Random isotopes in a harmonic triangular lattice: the zero-point energy

Atoms of mass 1 (A) and 1/2 (B) on an infinite triangular lattice whose B atoms form a kagome net, with A atoms in its hexagons move in two dimensions. A spring along the unit vector d costs ½K(d·(x_i − x_j))², with K = 1 to first neighbours (3 springs per atom). Independently, with probability 1/4, each B atom has its mass multiplied by 1/9.
Bound the quantum ground-state energy per atom, e, with ħ = 1.

Bounds and ranges, including those in percent, are rounded outwards (lower ends down, upper ends up). Gaps and other percentages come from the printed bounds.

Let ξ = 1 or 9 be the factor on a B atom's inverse mass, so that ξ_k = ⟨ξᵏ⟩ = 3, 21, 183, 1641. With D the force-constant matrix in mass-weighted coordinates, e = ½ tr √D per atom. This is 2.15098 to 2.15133 if every ξ = 1, and 5.68047 to 5.68322 if every ξ = 9. It is jointly concave in the ξ's and, as a trace norm, jointly convex in their square roots. By Jensen's inequality, the uniform crystal with ξ = 3 gives e ≤ 3.4393, and that with ξ = 9/4 = ⟨√ξ⟩² gives e ≥ 3.0292. With Φ the force constants, D has the spectrum of D′ = √Φ M⁻¹ √Φ, which is linear in the ξ's. Raising one ξ lowers D′^(−1/2), and with it the slope of e in any other, so e is also concave in the probability. Two pure domains thus give e ≥ 3/4 × 2.15098 + 1/4 × 5.68047 ≥ 3.0333.

At most μ₀ = 2 modes per atom can have ω > 0. The moments μ_k = tr Dᵏ per atom are sums over closed walks on the atoms. Staying has the matrix weight Σ K ddᵀ/m, and stepping along a spring −K ddᵀ/m. Using one B atom j times brings a factor ξ_j:
μ₁ = 3/2 + 9ξ₁ = 57/2
μ₂ = 9/2 + 6ξ₁ + 54ξ₂ + 12ξ₁² = 2529/2
μ₃ = 27/2 + 27ξ₁ + 54ξ₂ + (9/2)ξ₁² + 324ξ₃ + 216ξ₁ξ₂ + 3ξ₁³ = 74250
μ₄ = 81/2 + 108ξ₁ + 240ξ₂ + 42ξ₁² + 432ξ₃ + 120ξ₁ξ₂ + 12ξ₁³ + 1944ξ₄ + 1728ξ₁ξ₃ + 912ξ₂² + 216ξ₁²ξ₂ = 9349029/2

Now 2e sums ω over the modes, and μ_k sums ω²ᵏ. By Hölder's inequality, e ≤ ½√(μ₀μ₁) ≤ 3.7750 and e ≥ ½√(μ₁³/μ₂) ≥ 2.1393. Polynomials that are nonnegative for ω ≥ 0 and have no odd power beyond ω, summed over the modes, do better:
(ω − 2)²(ω − 8)²(ω² + 20ω + 116) = ω⁶ − 152ω⁴ + 9168ω² − 32000ω + 29696 ≥ 0, so 64000e ≤ 29696μ₀ + 9168μ₁ − 152μ₂ + μ₃, or e ≤ 3.1676.
ω(ω − 4)²(ω − 8)²(11ω³ + 264ω² + 2224ω + 6912) = 11ω⁸ − 1824ω⁶ + 105216ω⁴ − 3031040ω² + 7077888ω ≥ 0, so 14155776e ≥ 3031040μ₁ − 105216μ₂ + 1824μ₃ − 11μ₄, or e ≥ 2.6385.

Such polynomials with n double roots need the moments up to μ_2n, and the best roots are Gauss nodes. The moments are exact, from an expansion in the fluctuations of ξ with the listed number of terms.
n | μ_2n/μ_(2n−1) | terms | e ≥ | e ≤ | gap/upper bound | seconds from n − 1 to n
2 | 63.0 | 1866 | 2.662 | 3.158 | 16% | 0.006
3 | 67.8 | 10752 | 2.893 | 3.109 | 6.9% | 0.03
4 | 72.1 | 57450 | 2.942 | 3.081 | 4.5% | 0.1
5 | 75.7 | 292230 | 2.971 | 3.065 | 3.1% | 1
6 | 78.5 | 1437402 | 3.0065 | 3.0577 | 1.7% | 5
The moments haven't caught up with the lower bound from uniform crystals, and 3.0333 ≤ e ≤ 3.0577.

The random mixture lies at most 0.81% above two pure domains. At other probabilities, with n = 5 or the domains for the lower bound:
probability | μ₁ | μ₂ | e ≥ | e ≤ | excess over domains
0.1 | 17.7 | 540.18 | 2.5039 (domains) | 2.5248 | at most 0.84%
0.5 | 46.5 | 2548.5 | 3.915 (domains) | 3.957 | at most 1.1%
0.75 | 64.5 | 3928.5 | 4.798 (domains) | 4.832 | at most 0.71%
0.9 | 75.3 | 4802.58 | 5.3275 (domains) | 5.3515 | at most 0.46%